Choosing moments to bound the energy of a C₁₁H₁₁ cation with one pentagon in the Hubbard model

The neutral parent is C₁₁H₁₁, with the SMILES [CH2]C(=C)C(=C)C=C1C=CC=C1. Its 11 carbons, numbered in that order, have one π orbital each, and the 11 bonds are 1–2–3, 4–5, 6–7–8–9–10–11, 2–4, 4–6 and 7–11. The Hamiltonian is H = −t Σ hᵢⱼ + U Σ nᵢ↑nᵢ↓, where hᵢⱼ = Σσ (c†ᵢσ cⱼσ + h.c.) hops along a bond. Here t = 1 and U = 4, so energies are in units of t.

E₀ is the lowest energy of this finite lattice model with 10 π electrons. Which of eight families of constraints raise a lower bound on it most?

Bounds are rounded outwards (lower ones down, upper ones up), and in the table of candidates, shares between 1.5% and 2% are rounded down. Unless stated otherwise, gaps and percentages come from the printed numbers.

The Hückel levels are −2.224, −1.918, −1.153, −0.704, −0.618, 0, 0.162, 0.959, 1.618, 1.737 and 2.141, so 10 free electrons close a shell below a gap of 0.618, at a total of −13.23. With the interaction, the best determinant found, which breaks spin symmetry with |n↑ − n↓| up to 0.88, gives E₀ ≤ −5.797, and a Lanczos vector of spin 1 over 213,444 determinants gives E₀ ≤ −7.046. Their difference, 1.249, serves as the correlation energy.

A ground state makes the matrix ⟨A†B⟩ positive semidefinite for A, B in any list of operators, and has ⟨A†(Σnᵢ − 10)⟩ = 0, so the least ⟨H⟩ under these conditions is a lower bound. The first list has 1, cᵢσ, nᵢ, nᵢ↑nᵢ↓, cᵢ↑cᵢ↓, the spins Sᵢ and their adjoints. Averaging over spin rotations and the four permutations of the atoms that preserve H leaves 237 unknown moments, and the bound is −13.043. No state has the optimal moments found. They make atom 4 empty, single and double with probabilities p₀ = 0.000, p₁ = 1.000 and p₂ = 0.000, for which Cauchy–Schwarz limits √(⟨h₂₄⟩² + ⟨h₄₅⟩² + ⟨h₄₆⟩²) to √(8p₁)(√p₀ + √p₂) = 0.00, yet they have √(0.692² + 1.616² + 0.937²) = 1.99.

At atom 2 the equations of motion are
  [c₂↑, H] = −c₁↑ − c₃↑ − c₄↑ + 4n₂↓c₂↑,
  [n₂↓c₂↑, H] = 4n₂↓c₂↑ − (n₂↓c₁↑ − S⁻₂c₁↓ + c†₁↓c₂↑c₂↓) − (n₂↓c₃↑ − S⁻₂c₃↓ + c†₃↓c₂↑c₂↓) − (n₂↓c₄↑ − S⁻₂c₄↓ + c†₄↓c₂↑c₂↓).
They suggest some of these eight candidates, each taken together with adjoints, spin-rotated images and i ↔ j:
- Hubbard operators: nᵢ↓cᵢ↑ on the 11 atoms
- bond hops: c†ᵢσ cⱼσ′ on the 11 bonds
- spin-dressed electrons: Sᶻᵢcⱼ↑ + S⁻ᵢcⱼ↓ on the 11 bonds
- pair-dressed holes: c†ⱼ↓cᵢ↑cᵢ↓ on the 11 bonds
- assisted hops: Σσ (nᵢ,−σ − ½)c†ᵢσ cⱼσ on the 11 bonds
- spin-dressed Hubbard operators: Sᶻᵢ(nⱼ↓ − ½)cⱼ↑ + S⁻ᵢ(nⱼ↑ − ½)cⱼ↓ on the 11 bonds
- distant spin dressings: Sᶻᵢcₖ↑ + S⁻ᵢcₖ↓ on the 14 pairs i, k two bonds apart
- three-site density matrices: ρ ⪰ 0 on the 14 connected triples

Each round tries every candidate left. The table gives the share of the remaining gap that it closes, and the best is kept. A row ends when its family is kept. We stop after six rounds. Figures for sets whose bounds aren't printed use unrounded values.

candidate | round 1 | round 2 | round 3 | round 4 | round 5 | round 6
Hubbard operators | 76%
bond hops | 68% | 4% | 5% | 0.5% | 0.3% | 1%
spin-dressed electrons | 0% | 49%
pair-dressed holes | 44% | 3% | 7% | 13% | 8% | 8%
assisted hops | 42% | 1.7% | 1% | 4% | 1% | 0%
spin-dressed Hubbard operators | 0% | 7% | 19% | 27%
distant spin dressings | 0% | 33% | 31% | 21% | 32%
three-site density matrices | 71% | 42% | 33%

round | added | moments | largest block | seconds for the kept set | E₀ ≥ | gap/correlation energy
1 | Hubbard operators | 330 | 16 | 0.1 | −8.509 | 117%
2 | spin-dressed electrons | 641 | 31 | 0.3 | −7.793 | 60%
3 | three-site density matrices | 1167 | 31 | 1.7 | −7.547 | 40%
4 | spin-dressed Hubbard operators | 1528 | 46 | 2.7 | −7.412 | 29%
5 | distant spin dressings | 2293 | 64 | 7.1 | −7.294 | 20%
6 | pair-dressed holes | 2982 | 79 | 12 | −7.274 | 18%

The spin-dressed electrons work together with the Hubbard operators: they raise the bound by under 0.001 in round 1, but by 0.716 in round 2. Once the Hubbard operators are in, the gain from three-site density matrices falls from 4.271 to 0.612. Leaving one family out of the final set multiplies its gap by 2.1 (Hubbard operators), 2.1 (spin-dressed electrons), 1.58 (three-site density matrices), 1.51 (spin-dressed Hubbard operators), 1.47 (distant spin dressings) and 1.09 (pair-dressed holes).

Here are some uncertified moments of the optima found, beside the symmetry-averaged trial state's. Spin correlations are left out where the energy needn't fix them yet.

moment | round 1 | round 2 | round 6 | trial state
⟨n₁⟩ | 0.942 | 0.926 | 0.951 | 0.991
⟨n₂⟩ | 0.876 | 0.889 | 0.936 | 0.985
⟨n₄⟩ | 0.874 | 0.898 | 0.889 | 0.928
⟨n₅⟩ | 0.945 | 0.922 | 0.917 | 0.937
⟨n₆⟩ | 0.896 | 0.877 | 0.848 | 0.837
⟨n₇⟩ | 0.894 | 0.898 | 0.879 | 0.885
⟨n₈⟩ | 0.914 | 0.912 | 0.895 | 0.838
⟨n₁↑n₁↓⟩ | 0.029 | 0.038 | 0.045 | 0.054
⟨n₂↑n₂↓⟩ | 0.088 | 0.087 | 0.107 | 0.115
⟨n₄↑n₄↓⟩ | 0.077 | 0.089 | 0.096 | 0.104
⟨n₅↑n₅↓⟩ | 0.033 | 0.042 | 0.043 | 0.053
⟨n₆↑n₆↓⟩ | 0.046 | 0.060 | 0.065 | 0.067
⟨n₇↑n₇↓⟩ | 0.078 | 0.083 | 0.092 | 0.104
⟨n₈↑n₈↓⟩ | 0.052 | 0.060 | 0.063 | 0.049
⟨h₁₂⟩ | 1.094 | 1.042 | 0.988 | 0.998
⟨h₂₄⟩ | 0.744 | 0.759 | 0.748 | 0.629
⟨h₄₅⟩ | 1.135 | 1.126 | 1.082 | 1.162
⟨h₄₆⟩ | 0.946 | 0.917 | 0.911 | 0.860
⟨h₆₇⟩ | 0.995 | 1.049 | 1.089 | 1.110
⟨h₇₈⟩ | 0.886 | 0.820 | 0.812 | 0.827
⟨h₈₉⟩ | 1.064 | 1.014 | 0.986 | 0.851
⟨S₁·S₂⟩ | – | −0.321 | −0.307 | −0.345
⟨S₂·S₄⟩ | – | −0.158 | −0.123 | −0.103
⟨S₄·S₅⟩ | – | −0.376 | −0.334 | −0.398
⟨S₄·S₆⟩ | – | −0.245 | −0.178 | −0.163
⟨S₆·S₇⟩ | – | −0.313 | −0.266 | −0.264
⟨S₇·S₈⟩ | – | −0.229 | −0.159 | −0.130

With the multipliers checked in interval arithmetic, the families kept give −7.274 ≤ E₀ ≤ −7.046. For other values of U, here is the bracket with the first list and Hubbard operators, and the share of it that one more family closes.

U | 1 | 2 | 8 | 16
E₀ ≤ | −11.024 | −9.240 | −5.009 | −3.671
E₀ ≥ | −11.267 | −10.069 | −6.867 | −5.568
bond hops | 5% | 5% | 3% | 1%
spin-dressed electrons | 69% | 53% | 48% | 48%
pair-dressed holes | 14% | 5% | 2% | 2%
assisted hops | 0% | 0.1% | 15% | 44%
spin-dressed Hubbard operators | 12% | 7% | 12% | 21%
distant spin dressings | 60% | 42% | 26% | 22%
three-site density matrices | 43% | 39% | 55% | 72%